The ground-state spin of V₁₅ as a pentagonal cupola

Sites 1…10 are V³⁺ (s = 1); sites 11…15 are V⁴⁺ (s = 1/2). H = Σ J Sᵢ·Sⱼ over 25 bonds (model values, cm⁻¹):
J = 40 on 1–11, 2–11, 3–12, 4–12, 5–13, 6–13, 7–14, 8–14, 9–15, 10–15
J = 30 on 1–2, 1–10, 2–3, 3–4, 4–5, 5–6, 6–7, 7–8, 8–9, 9–10
J = 20 on 11–12, 11–15, 12–13, 13–14, 14–15
Without diagonalizing, which total spin from 1/2 to 25/2 has the least energy E(S)? M is the total Sᶻ.

Bounds are rounded outwards (lower ones down, upper ones up) unless marked “about”. Differences and the percentage come from the printed bounds.

Lieb–Mattis fails on the loop 1–2–11–1, with its 3 antiferromagnetic bonds. A best collinear state turns 2, 4, 6, 8, 10, 11, 13 down and frustrates 2–11, 3–12, 6–13, 7–14, 9–15, 14–15, for an energy −525 + 2×105 = −315 and |M| = 1/2. A matrix-product state certifies E(1/2) ≤ −512.72. Any sector with a lower bound above that is out.

Split H − 85M into solvable pieces and their symmetry images, whose minima add up to a lower bound. S(A) sums the spins on the sites A, and a ⊗ b → c gives the sizes of two spins and of their sum. M′ is a piece's own M:
  20 S₁·S₁₀ − 20M′ is least at 1 ⊗ 1 → 0: 20×(−2) − 20×0 = −40; likewise S₂·S₃, S₄·S₅, S₆·S₇ and S₈·S₉
  5 S₁₁·S(12,15) is least at 1/2 ⊗ 1 → 1/2: 5×(−1) = −5; likewise S₁₂·S(11,13), S₁₃·S(12,14), S₁₄·S(13,15) and S₁₅·S(11,14)
  15 S(1,2,11)² − 45M′ is least at spin 1/2: 15×0.75 − 45×(1/2) = −11.25; likewise S(3,4,12)², S(5,6,13)², S(7,8,14)² and S(9,10,15)²
  10 S(1,15)·S(10,11) − 20M′ is least at 3/2 ⊗ 3/2 → 1: 10×(−2.75) − 20×1 = −47.5 [5 images]
Bonds in several pieces get their full J: 20 + 10 = 30 on 1–10; 30 + 10 = 40 on 1–11; 10 + 2×5 = 20 on 11–12 (and bonds equivalent by symmetry). The pieces' fields total 45 + 2×20 = 85 on every site. Subtract the squares' s(s+1) terms, 356.25. The sum is −5×40 − 5×5 − 5×11.25 − 5×47.5 − 356.25 = −875, so at M = S, E(S) ≥ −875 + 85S. That reaches −512.72 at S ≈ 4.26, and excludes S ≥ 9/2.

A moment bound minimizes ⟨H⟩ requiring only ⟨O†O⟩ ≥ 0 for spin polynomials O of a given degree (at degree 3, scalars and vectors on connected sites), and that S² acts as S(S+1) in the moments used. Optimality adds two facts about a sector's lowest state: ⟨[H, Sᵢ·Sⱼ×Sₖ]⟩ = 0, and ⟨[O, [H, O]]⟩ ≥ 0 for O = Σ c Sᵢ·Sⱼ. Certified bounds on E(S) (costs are for S = 1/2), with a dash where one wasn't run:
S | multiplets | degree 1 (14 moments, <0.1 s) ≥ | degree 2 (553, 1 s) ≥ | + optimality (553, 1 s) ≥ | + degree 3 (1968, 5 s) ≥ | trial ≤
1/2 | 29,295 | −756.47 | −539.45 | −535.67 | −521.80 | −512.72
3/2 | 49,360 | −739.60 | −524.60 | −520.79 | −508.04 | −495.32
5/2 | 55,505 | −711.49 | −495.71 | – | – | –
7/2 | 49,180 | −672.14 | −452.07 | – | – | –
The spins not listed are already excluded.

Degree 1 removes none; degree 2 removes S = 5/2 and 7/2; optimality removes none; degree 3 removes S = 3/2. E(1/2) is enclosed to 9.08 cm⁻¹ (1.8% of 512.72). So the ground state has S = 1/2, as the collinear state suggests. The lowest level of another spin lies between −508.04 + 512.72 = 4.68 and −495.32 + 521.8 = 26.48 cm⁻¹ higher. In H − hM, no higher spin crosses before h = 4.68 cm⁻¹, about 5.0 T at g = 2 (0.9337 cm⁻¹ per tesla).

Uncertified, symmetrized ⟨Sᵢ·Sⱼ⟩ at S = 1/2 in the last relaxation (trial state in brackets), for one bond of each symmetry class: −0.92 (−0.93) on 1–2, −1.49 (−1.47) on 1–10, −0.33 (−0.32) on 1–11, −0.29 (−0.26) on 11–12.